Density-matrix conditions for benzocyclobutadiene in the Pariser–Parr–Pople model

The molecule is C₈H₆, with the SMILES C1=Cc2ccccc21. Its eight carbons, numbered in that order, have one π orbital each, and the nine bonds are 1–2–…–8, 1–8 and 3–8. The Hamiltonian is H = −t Σ hᵢⱼ + U Σ nᵢ↑nᵢ↓ + Σ Vᵢⱼ(nᵢ − 1)(nⱼ − 1), where hᵢⱼ = Σσ (c†ᵢσ cⱼσ + h.c.) hops along a bond. Here t = 2.4 eV and U = 11.26 eV. The geometry is idealized as flat, with bonds of 1.4 Å and regular rings. The last sum has each pair of atoms once. At r Å apart, Vᵢⱼ is Ohno's form U/√(1 + (Ur/14.4)²) rounded to 0.01 eV, which at the shortest distances gives 7.59 eV at 1.40 Å, 6.11 eV at 1.98 Å and 5.25 eV at 2.425 Å.

We bound E₀, the lowest energy of this finite lattice model with eight π electrons and any spin, by minimizing ⟨H⟩ under conditions that every two-electron density matrix obeys. The dual solutions are verified in interval arithmetic.

Bounds are rounded outwards (lower ones down, upper ones up). Gaps, gains and their percentages come from the printed numbers.

The Hückel levels are ±5.654, ±3.545, ±2.629 and ±0.630 eV, so eight free electrons close a shell below a gap of 1.260 eV. The best determinant found, which breaks spin symmetry with |n↑ − n↓| up to 0.52, gives E₀ ≤ −16.882 eV and a Lanczos vector of spin 0 over 4900 determinants gives E₀ ≤ −18.084 eV, a correlation energy of 1.202 eV.

Averaged over spin rotations and the symmetry (1↔2, 3↔8, 4↔7, 5↔6), the one- and two-electron density matrices have 580 distinct entries, which fix ⟨H⟩ and are tied by ⟨Σnᵢ⟩ = 8 and ⟨c†c(Σnᵢ − 8)⟩ = 0. Condition D asks for ⟨A†A⟩ ≥ 0 for every combination A of products cc, which gives blocks of 36 singlet and 28 triplet pairs. Alone, it lets all 28 electron pairs take the ground state of two electrons with the one-body terms divided by 7, after the products of charges are expanded. That energy is at least −8.1718 eV for a singlet and −8.1591 eV for a triplet, so E₀ ≥ 157.59 + 28×(−8.1718) = −71.2204 eV. This puts 4.32 electrons in one orbital.

Q does the same for c†c†, and G for c†c less a constant, with 64 charge and 64 spin operators. T1 and T2 ask for ⟨A†A + AA†⟩ ≥ 0 with A made of ccc or of c†cc, in which three-electron terms cancel; T2 has 512 spin-½ and 224 spin-3/2 operators. Symmetry splits the blocks further.

conditions | largest block | seconds | E₀ ≥ | gap/correlation energy
DQ | 20 | 0.5 | −36.911 | 1566%
DG | 32 | 1.4 | −18.382 | 25%
DQG | 32 | 1.8 | −18.340 | 21%
DQG + T1 | 84 | 5.0 | −18.180 | 8.0%
DQG + T2 terms within a bond | 32 | 1.8 | −18.340 | 21%
DQG + T2 terms on any two atoms | 88 | 2.7 | −18.314 | 19%
DQG + T1 + T2 | 256 | 44 | −18.137 | 4.4%

The optima found violate the missing conditions by these lowest eigenvalues, for A with a unit vector of coefficients over distinct products of spin orbitals.

optimum | Q (singlet, triplet) | G (charge, spin) | T1 (spin ½, 3/2) | T2 (spin ½, 3/2)
D | −2.8, −2.8 | −11, −13 | −3.0, −3.0 | −13, −13
DQ | imposed | −3.0, −2.0 | −0.50, −0.50 | −3.0, −2.0
DG | −0.032, −0.0079 | imposed | −0.033, −0.015 | −0.038, −0.019
DQG | imposed | imposed | −0.014, −0.0095 | −0.018, −0.013
DQG + T1 | imposed | imposed | imposed | −0.0034, −0.0028

A most violated T2 operator at the DQG optimum has 2%, 43% and 55% of its weight on one, two and three atoms. Of the 0.203 eV that T1 and T2 gain together, T1 alone brings 79% and T2 within bonds 0%. Taking one block out of DQG lowers its unrounded bound (in eV) by 14.593 for G's charge block, 0.309 for G's spin block, 0.028 for D's singlets, 0.028 for Q's singlets, 0.005 for D's triplets and 0.005 for Q's triplets. Some of the uncertified optimal moments compare with the symmetry-averaged trial state's as follows.

moment | DQ | DQG | all five | trial state
⟨n₁↑n₁↓⟩ | 0.000 | 0.151 | 0.156 | 0.157
⟨n₃↑n₃↓⟩ | 0.000 | 0.186 | 0.194 | 0.197
⟨n₄↑n₄↓⟩ | 0.000 | 0.182 | 0.193 | 0.196
⟨n₅↑n₅↓⟩ | 0.000 | 0.182 | 0.193 | 0.196
⟨h₁₂⟩ | 0.000 | 1.615 | 1.651 | 1.671
⟨h₁₈⟩ | 0.000 | 0.434 | 0.405 | 0.390
⟨h₃₄⟩ | 0.000 | 1.355 | 1.379 | 1.390
⟨h₃₈⟩ | 0.000 | 1.020 | 1.028 | 1.034
⟨h₄₅⟩ | 0.000 | 1.113 | 1.110 | 1.111
⟨S₁·S₂⟩ | 0.000 | −0.434 | −0.447 | −0.454
⟨S₁·S₈⟩ | 0.000 | −0.064 | −0.058 | −0.055
⟨S₃·S₄⟩ | 0.000 | −0.279 | −0.274 | −0.274
⟨S₃·S₈⟩ | 0.000 | −0.169 | −0.162 | −0.158
natural occupation 3 | 1.000 | 1.924 | 1.927 | 1.932
natural occupation 4 | 1.000 | 1.801 | 1.827 | 1.842
natural occupation 5 | 1.000 | 0.199 | 0.173 | 0.158
natural occupation 6 | 1.000 | 0.076 | 0.073 | 0.068

As the electron number N varies, the first three rungs give these lower bounds.

N | best determinant | trial spin | E₀ ≤ | DQ | DG | DQG | last gap/correlation energy
6 | −14.220 | 0 | −15.353 | −22.270 | −15.630 | −15.586 | 21%
7 | −18.763 | 1/2 | −19.746 | −32.197 | −20.265 | −20.177 | 44%
8 | −16.882 | 0 | −18.084 | −36.911 | −18.382 | −18.340 | 21%
9 | −7.503 | 1/2 | −8.486 | −20.937 | −9.179 | −8.917 | 44%
10 | 8.300 | 0 | 7.167 | 0.250 | 6.611 | 6.934 | 21%